Spin conditions in density-matrix bounds: the phosphine radical cation (PH₃⁺) with P–H at 2.8 Å, (7e, 7o)

The model geometry is C3v, with these bond lengths in Å: each P–H 1.41. Angle: H1–P–H2 114°. From there P–H1, P–H2 and P–H3 are set to 2.8 Å, the pieces moving rigidly. H is the Coulomb Hamiltonian of 7 electrons in the 7 natural orbitals of a ²A′ CASSCF/cc-pVDZ solution, with 5 inner orbitals (4 a′, 1 a″) kept full. This finite model is defined by its integrals in double precision, and its lower bounds say nothing about the continuum.

Orbitals (Cs labels; main atomic weights):
1 (a′): P 3s
2 (a′): σ(P–H1); P 3p 44%, H1 1s 37%
3 (a″): σ(P–H2, P–H3); H2/H3 1s 56%, P 3p 44%
4 (a′): nonbonding; H 1s 76%, P 3p 23%
5 (a′): nonbonding; P 3p 76%, H 1s 23%
6 (a′): σ*(P–H1); P 3p 56%, H1 1s 29%
7 (a″): σ*(P–H2, P–H3); P 3p 56%, H2/H3 1s 43%

The determinant Φ with occupations |2221000⟩ and unpaired spins up lies at −341.5573 hartree. E is H's lowest doublet eigenvalue, in millihartree (mEh) from there, and −E will be called the correlation energy. How much does each way of imposing the spin tighten the lower bound, and can the bounds order the doublet and the quartet of this H?

Energy bounds are rounded outwards (lower ones down, upper ones up). The gaps and percentages that follow come from the printed numbers.

⟨H⟩ is linear in the one- and two-electron density matrices (the moments), so its minimum under conditions that every state obeys is a lower bound, here certified in interval arithmetic. The minimizing moments are called the optimum. With annihilators a, occupations n = a†a and their total N, ⟨B†B⟩ ≥ 0 for any linear combination B of monomials aa (D), a†a† (Q) or a†a (G). For aaa (T1) or a†aa (T2), the three-electron terms cancel in ⟨B†B + BB†⟩ ≥ 0. T2′ is ⟨B†B + CC†⟩ ≥ 0, where C is of type a†aa and B adds single annihilators to it.

Full CI (404 ²A′ functions) gives a state Ψ with the leading weights |2221000⟩ 0.355, |2111011⟩ 0.044, |2220100⟩ 0.043, |2021020⟩ 0.040, |2201002⟩ 0.040, |2202100⟩ 0.037 and occupations 1.966, 1.398, 1.398, 0.982, 0.430, 0.413, 0.413. With such a weight, Φ may lie well above the Hartree–Fock determinant, which would make relative gaps look smaller. Another doublet lies only about 8.7 mEh higher, so an optimum may resemble a mixture of states more than Ψ. Ψ proves E ≤ −320.50 and is numerically exact, so a lower bound's gap to that is its own slack. The lowest quartet (⁴A′, led by |2121100⟩ 0.446, |2101102⟩ 0.071) is at most −307.19 and the lowest sextet (⁶A″, led by |2111110⟩ 0.834, |2101111⟩ 0.149) is at most −287.2.

With only ⟨X(N − 7)⟩ = 0, for X = 1 or a†a, every spin is admitted. ⟨X(S_z − 1/2)⟩ = 0 admits every S ≥ 1/2. ⟨S²⟩ = 3/4 can also be put on spin-averaged moments. One can also fix ⟨S²⟩ together with any S_z of the doublet. In the top component, S_z = 1/2, which is Ψ's and has 4 ↑ and 3 ↓ electrons, ⟨S₋S₊⟩ = 3/4 − 1/2×3/2 = 0, so ⟨XS₊⟩ = 0 as well.

Lower bounds on E, with gaps over the correlation energy (– was not run):
imposed | moments | DQG | DQG+T1 | DQG+T1+T2′ | seconds | ⟨S²⟩ at DQG
no spin | 365 | −347.7 (8.5%) | −334.70 (4.4%) | −324.48 (1.2%) | 0.09/0.2/1.3 | 0.70
S², averaged | 365 | −347.7 (8.5%) | −334.44 (4.3%) | −324.47 (1.2%) | 0.1/0.3/1.5 | 0.75
S_z = 1/2 alone | 923 | −343.3 (7.1%) | −332.04 (3.6%) | – | 0.6/1.0 | 1.23
S², S_z = 1/2, S₊ | 923 | −342.1 (6.7%) | −331.76 (3.5%) | −322.88 (0.74%) | 0.7/1.6/9.0 | 0.75

The top component closes 21% of the averaged DQG gap.

With S_z = 1/2 alone, the DQG optimum breaks ⟨XS₊⟩ = 0 for X = a†₅↓a₅↑.
term of XS₊ | Ψ | that optimum
a†₁↑a†₅↓a₅↑a₁↓ | 0.000 | 0.001
a†₂↑a†₅↓a₅↑a₂↓ | 0.000 | 0.044
a†₃↑a†₅↓a₅↑a₃↓ | 0.000 | 0.044
a†₄↑a†₅↓a₅↑a₄↓ | −0.002 | 0.021
n₅↓ − n₅↑n₅↓ | 0.042 | 0.093
a†₅↓a†₆↑a₆↓a₅↑ | −0.021 | −0.009
a†₅↓a†₇↑a₇↓a₅↑ | −0.021 | −0.009
sum | −0.002 (0 before rounding) | 0.185

Even in the top component, the DQG optimum violates T1, for example on orbitals 2 [σ(P–H1)], 4 [nonbonding] and 6 [σ*(P–H1)]. For B = a₆↑a₄↑a₂↑ (braces are anticommutators), {B†, B} = n₂↑n₄↑n₆↑ + (1−n₂↑)(1−n₄↑)(1−n₆↑) = 1 − n₂↑ − n₄↑ − n₆↑ + n₂↑n₄↑ + n₂↑n₆↑ + n₄↑n₆↑ has the mean 0.040 in Ψ, but −0.016 in that optimum. Alone, this inequality gains next to nothing.

There too, the DQG optimum violates T2, for example on orbitals 4 [nonbonding], 6 [σ*(P–H1)] and 7 [σ*(P–H2, P–H3)]. Take B₁ = a†₇↑a₇↓a₄↓ and B₂ = a†₆↑a₆↓a₄↓.
rounded mean of | Ψ | DQG
{B₁†, B₁} = n₄↓(1−n₇↑)n₇↓ + (1−n₄↓)n₇↑(1−n₇↓) = n₇↑ − n₄↓n₇↑ + n₄↓n₇↓ − n₇↑n₇↓ | 0.059 | 0.013
{B₂†, B₂} = n₄↓(1−n₆↑)n₆↓ + (1−n₄↓)n₆↑(1−n₆↓) | 0.059 | 0.013
{B₁†, B₂} = [n₄↓ + (1−n₄↓)]a†₆↑a†₇↓a₇↑a₆↓ = a†₆↑a†₇↓a₇↑a₆↓ | −0.019 | −0.026
In the last column the cross term's size exceeds the Cauchy–Schwarz limit √(0.013×0.013) = 0.013. For B = B₁ + B₂, ⟨B†B + BB†⟩ = 0.013 + 0.013 − 2×0.026 = −0.026, against 0.080 in Ψ. Alone, this 2×2 block gains next to nothing.

With averaged moments, the DQG optimum violates T1, for example on orbitals 2 [σ(P–H1)], 3 [σ(P–H2, P–H3)], 4, 5 [nonbonding], 6 [σ*(P–H1)] and 7 [σ*(P–H2, P–H3)]. Take B₁ = a₅↑a₂↓a₂↑, B₂ = a₇↑a₆↑a₃↓ and B₃ = a₆↑a₄↑a₂↓, with {B₁†, B₂} = 0.
rounded mean of | averaged Ψ | DQG
{B₁†, B₁} = n₂↑n₂↓n₅↑ + (1−n₂↑)(1−n₂↓)(1−n₅↑) = 1 − n₂↑ − n₂↓ − n₅↑ + n₂↑n₂↓ + n₂↑n₅↑ + n₂↓n₅↑ | 0.201 | 0.247
{B₂†, B₂} = n₃↓n₆↑n₇↑ + (1−n₃↓)(1−n₆↑)(1−n₇↑) | 0.118 | 0.112
{B₃†, B₃} = n₂↓n₄↑n₆↑ + (1−n₂↓)(1−n₄↑)(1−n₆↑) | 0.064 | 0.018
{B₁†, B₃} = −[n₂↓ + (1−n₂↓)]a†₂↑a†₅↑a₆↑a₄↑ = −a†₂↑a†₅↑a₆↑a₄↑ | 0.025 | 0.059
{B₂†, B₃} = −[n₆↑ + (1−n₆↑)]a†₃↓a†₇↑a₄↑a₂↓ = −a†₃↓a†₇↑a₄↑a₂↓ | −0.034 | −0.048
For B = B₁ − B₂ − 3B₃, the last column gives ⟨B†B + BB†⟩ = 0.247 + 0.112 + 9×0.018 − 6×0.059 − 6×0.048 = −0.121, against 0.541 in the averaged Ψ.

The quartet is bounded with averaged moments and ⟨S²⟩ = 15/4. With the top component's bounds and the two trial energies, that encloses its height above the doublet.
conditions | quartet ≥ | at least | at most
DQG | −341.2 | −341.2 − (−320.50) = −20.70 | −307.19 − (−342.1) = 34.91
DQG+T1 | −324.11 | −324.11 − (−320.50) = −3.61 | −307.19 − (−331.76) = 24.57
DQG+T1+T2′ | −315.63 | −315.63 − (−320.50) = 4.87 | −307.19 − (−322.88) = 15.69
DQG+T1+T2′ proves that the doublet is the lower of the two in these orbitals, and the last rung pins the splitting to a width of 10.82, or 81% of the trial energies' difference.